Seven quantum particles joined as a network of 12 bonds: bounds from springs

Seven distinguishable particles of mass 1 move in the three-dimensional continuum at zero total momentum. They are bonded along 12, 15, 16, 23, 26, 27, 34, 36, 45, 46, 56, 67, and H = Σpᵢ²/2mᵢ + Σ_bonds v(r), with ħ = 1. Bound the ground-state energy E for v = ln r and v = r⁴.

Bounds are rounded outwards (lower ones down, upper ones up), and the constants in their formulas in the safe direction. Percentages come from the printed numbers.

If the kinetic energy is at least Σap², with each p conjugate to its bond, then E is at least the sum of the lowest levels e(a) of ap² + v. The naive split divides each particle's 1/2m equally among its bonds. Any springs kr²/2 on the bonds give a split that wastes nothing: if their ground state has ⟨r²⟩ = (3/2)D on a bond, then a = kD²/2 and p = Σₗ⟨rₗ·r⟩pₗ/⟨r²⟩ (optimized Hall–Post). In the tables D, a and e are rounded down in turn, and sums count each bond of a row. For k = 1 the normal modes' z = ω² solve (z − 3)(z − 7)(z² − 7z + 9)(z² − 7z + 11) = 0, and are 1.70, 2.38, 3, 4.62, 5.30, 7, so Σω = ΣD ≈ 11.68.
bonds | naive a | D | a
12, 23 | 1/6 + 1/8 = 7/24 | 0.99210 | 0.49213
15, 34 | 1/6 + 1/6 = 1/3 | 1.02937 | 0.52980
16, 36 | 1/6 + 1/12 = 1/4 | 0.91295 | 0.41673
26 | 1/8 + 1/12 = 5/24 | 0.84535 | 0.35730
27 | 1/8 + 1/4 = 3/8 | 1.06286 | 0.56483
45 | 1/6 + 1/6 = 1/3 | 1.03161 | 0.53210
46, 56 | 1/6 + 1/12 = 1/4 | 0.91835 | 0.42168
67 | 1/12 + 1/4 = 1/3 | 1.03025 | 0.53070

For v = ln r, scaling gives e(a) ≥ 1.04433 + (ln a)/2. The best springs obey k ∝ 1/D, solved by iteration (0.06 s) and rounded.
bond | naive e | e at k = 1 | tuned k | D | a | e
12 (×2) | 0.4282 | 0.6898 | 0.83 | 1.07425 | 0.47891 | 0.6762
15 (×2) | 0.4950 | 0.7267 | 0.79 | 1.13039 | 0.50472 | 0.7024
16 (×2) | 0.3511 | 0.6066 | 0.92 | 0.97290 | 0.43540 | 0.6285
26 | 0.2600 | 0.5297 | 1 | 0.89400 | 0.39961 | 0.5856
27 | 0.5539 | 0.7587 | 0.74 | 1.20640 | 0.53849 | 0.7348
45 | 0.4950 | 0.7288 | 0.79 | 1.13568 | 0.50945 | 0.7071
46 (×2) | 0.3511 | 0.6125 | 0.91 | 0.98464 | 0.44112 | 0.6351
67 | 0.4950 | 0.7275 | 0.77 | 1.15840 | 0.51662 | 0.7141
Summing over bonds gives E ≥ 5.0547 (naive), 8.0159 (k = 1) and 8.0260 (tuned k). Parabolas α + 0.556 kr²/2 that touch v lie above it, so envelope theory gives Σα + (3/2)Σω ≤ −1.4792 + 16.0912 × √0.556, and E ≤ 10.5193. A Gaussian with variances sD has ⟨H⟩ ≤ 4.0228/s + 6 ln s + 4.7041, so E ≤ 8.3055 at s = 0.67. Write it as exp(−ρ²/4s). Any function of this hyperradius ρ sees at most −0.89396∇² + 12 ln ρ − 12.298 in 18 dimensions, the operator that reproduces those terms, so E ≤ 8.2508.
Thus 8.0260 ≤ E ≤ 8.2508. Relative to ⟨T⟩ = 6, the three splits fall short by 53%, 3.9% and 3.7%, and the envelope misses by 38%. Tuning the springs closes 4% of the gap left at k = 1.

For v = r⁴, scaling gives e(a) ≥ 3.79967 a^(2/3). The best springs obey k ∝ D, solved by iteration (0.06 s) and rounded.
bond | naive e | e at k = 1 | tuned k | D | a | e
12 (×2) | 1.671 | 2.3684 | 0.95 | 1.02685 | 0.50084 | 2.3963
15 (×2) | 1.826 | 2.4878 | 0.98 | 1.05534 | 0.54573 | 2.5374
16 (×2) | 1.507 | 2.1199 | 0.89 | 0.95495 | 0.40580 | 2.0826
26 | 1.335 | 1.9132 | 0.83 | 0.89014 | 0.32882 | 1.8101
27 | 1.975 | 2.5963 | 1 | 1.07641 | 0.57932 | 2.6405
45 | 1.826 | 2.4950 | 0.98 | 1.05646 | 0.54689 | 2.5410
46 (×2) | 1.507 | 2.1366 | 0.89 | 0.95810 | 0.40849 | 2.0918
67 | 1.826 | 2.4906 | 0.98 | 1.04965 | 0.53986 | 2.5192
Summing over bonds gives E ≥ 19.984 (naive), 27.7205 (k = 1) and 27.7270 (tuned k). Parabolas α + 3.47 kr²/2 that touch v lie below it, so envelope theory gives Σα + (3/2)Σω ≥ −7.905 + 16.956 × √3.47, and E ≥ 23.680. A Gaussian with variances sD has ⟨H⟩ ≤ 4.2391/s + 182.48 s², so E ≤ 28.078 at s = 0.226. Functions of its hyperradius see at most −0.94203∇² + 0.50689 ρ⁴ in 18 dimensions, so E ≤ 27.985.
Thus 27.7270 ≤ E ≤ 27.985. Relative to the best upper bound, the three splits fall short by 29%, 0.95% and 0.92%, and the envelope misses by 15%. Tuning the springs closes 2% of the gap left at k = 1.